Testing eight moments of three qubits

X, Y, Z are Pauli matrices. Does any state have these means?
  (a) ⟨X₁⟩ = 0, ⟨Z₁⟩ = 0.6, ⟨Z₂⟩ = −0.5, ⟨X₁Z₂⟩ = −0.2, ⟨X₂X₃⟩ = −0.4, ⟨Z₁Z₂⟩ = −0.7, ⟨X₁X₂X₃⟩ = −0.1, ⟨Z₁X₂X₃⟩ = 0.6
  (b) ⟨X₁⟩ = −0.4, ⟨Z₁⟩ = 0.8, ⟨Z₂⟩ = −0.8, ⟨X₁Z₂⟩ = 0.4, ⟨X₂X₃⟩ = −0.4, ⟨Z₁Z₂⟩ = −0.6, ⟨X₁X₂X₃⟩ = 0.2, ⟨Z₁X₂X₃⟩ = −0.4
  (c) ⟨X₁⟩ = −0.4, ⟨Z₁⟩ = 0.1, ⟨Z₂⟩ = 0.1, ⟨X₁Z₂⟩ = −0.7, ⟨X₂X₃⟩ = 0.3, ⟨Z₁Z₂⟩ = −0.6, ⟨X₁X₂X₃⟩ = 0.4, ⟨Z₁X₂X₃⟩ = 0
  (d) ⟨X₁⟩ = 0.3, ⟨Z₁⟩ = 0.5, ⟨Z₂⟩ = −0.1, ⟨X₁Z₂⟩ = 0.2, ⟨X₂X₃⟩ = −0.5, ⟨Z₁Z₂⟩ = −0.3, ⟨X₁X₂X₃⟩ = 0, ⟨Z₁X₂X₃⟩ = −1

(a) For A = x₁ + x₂·X₁ + x₃·Z₁ + x₄·Z₂ + x₅·X₂X₃ with real x, every state has ⟨A†A⟩ = xᵀMx ≥ 0. Here Mᵢⱼ is the real part of ⟨Oᵢ†Oⱼ⟩, for the operators O in A:
  M₁₁ = 1; M₁₂ = ⟨X₁⟩; M₁₃ = ⟨Z₁⟩; M₁₄ = ⟨Z₂⟩; M₁₅ = ⟨X₂X₃⟩
  M₂₂ = 1; M₂₃ = 0; M₂₄ = ⟨X₁Z₂⟩; M₂₅ = ⟨X₁X₂X₃⟩
  M₃₃ = 1; M₃₄ = ⟨Z₁Z₂⟩; M₃₅ = ⟨Z₁X₂X₃⟩
  M₄₄ = 1; M₄₅ = 0
  M₅₅ = 1
With the given numbers, M = [[1, 0, 0.6, −0.5, −0.4], [0, 1, 0, −0.2, −0.1], [0.6, 0, 1, −0.7, 0.6], [−0.5, −0.2, −0.7, 1, 0], [−0.4, −0.1, 0.6, 0, 1]]. No principal 2 × 2 minor is negative. Completing squares,
  10xᵀMx = (1/10)(10x₂ − 2x₄ − x₅)² + (1/10)(10x₁ + 6x₃ − 5x₄ − 4x₅)² + (1/40)(16x₃ − 10x₄ + 21x₅)² + (1/1840)(92x₄ + 61x₅)² − (1747/368)x₅².

The squared forms are independent, so a negative coefficient makes xᵀMx negative for some x, and no state has these means. For example, A = 1 − Z₁ + X₂X₃ demands 3 − 2⟨Z₁⟩ + 2⟨X₂X₃⟩ − 2⟨Z₁X₂X₃⟩ ≥ 0, but 3 − 2·0.6 + 2·(−0.4) − 2·0.6 = −0.2.

(b) With the given numbers, M = [[1, −0.4, 0.8, −0.8, −0.4], [−0.4, 1, 0, 0.4, 0.2], [0.8, 0, 1, −0.6, −0.4], [−0.8, 0.4, −0.6, 1, 0], [−0.4, 0.2, −0.4, 0, 1]]. Completing squares,
  5xᵀMx = (1/5)(−2x₁ + 5x₂ + 2x₄ + x₅)² + (1/5)(4x₁ + 5x₃ − 3x₄ − 2x₅)² + (1/25)(5x₁ − 4x₄)² + (4/25)(−2x₄ + 5x₅)² + (28/25)x₄².

No square has a negative coefficient, which proves nothing by itself. But the means are those of |↑↑↑⟩ + 2|↑↓↑⟩ − 2|↑↓↓⟩ + |↓↓↓⟩ (with Z = 1 on ↑), of squared norm 10.

(c) With the given numbers, M = [[1, −0.4, 0.1, 0.1, 0.3], [−0.4, 1, 0, −0.7, 0.4], [0.1, 0, 1, −0.6, 0], [0.1, −0.7, −0.6, 1, 0], [0.3, 0.4, 0, 0, 1]]. Completing squares,
  10xᵀMx = (1/10)(x₁ + 10x₃ − 6x₄)² + (1/10)(3x₁ + 4x₂ + 10x₅)² + (1/160)(8x₁ − 35x₂ + 32x₄)² + (1/19040)(−552x₁ + 119x₂)² − (881/119)x₁².

No state has these means: A = 1 + 2X₁ + Z₁ + 2Z₂ − X₂X₃ demands 11 + 4⟨X₁⟩ + 2⟨Z₁⟩ + 4⟨Z₂⟩ − 2⟨X₂X₃⟩ + 8⟨X₁Z₂⟩ − 4⟨X₁X₂X₃⟩ + 4⟨Z₁Z₂⟩ − 2⟨Z₁X₂X₃⟩ ≥ 0, but 11 + 4·(−0.4) + 2·0.1 + 4·0.1 − 2·0.3 + 8·(−0.7) − 4·0.4 + 4·(−0.6) = −0.2.

(d) With the given numbers, M = [[1, 0.3, 0.5, −0.1, −0.5], [0.3, 1, 0, 0.2, 0], [0.5, 0, 1, −0.3, −1], [−0.1, 0.2, −0.3, 1, 0], [−0.5, 0, −1, 0, 1]]. Completing squares,
  10xᵀMx = (5/2)(−x₁ − 2x₃ + 2x₅)² + (1/10)(3x₁ + 10x₂ + 2x₄)² + (1/165)(33x₁ − 8x₄)² + (1/10032)(−99x₃ + 304x₄)² − (297/304)x₃².

No state has these means: A = 2Z₁ + Z₂ + 2X₂X₃ demands 9 + 4⟨Z₁Z₂⟩ + 8⟨Z₁X₂X₃⟩ ≥ 0, but 9 + 4·(−0.3) + 8·(−1) = −0.2.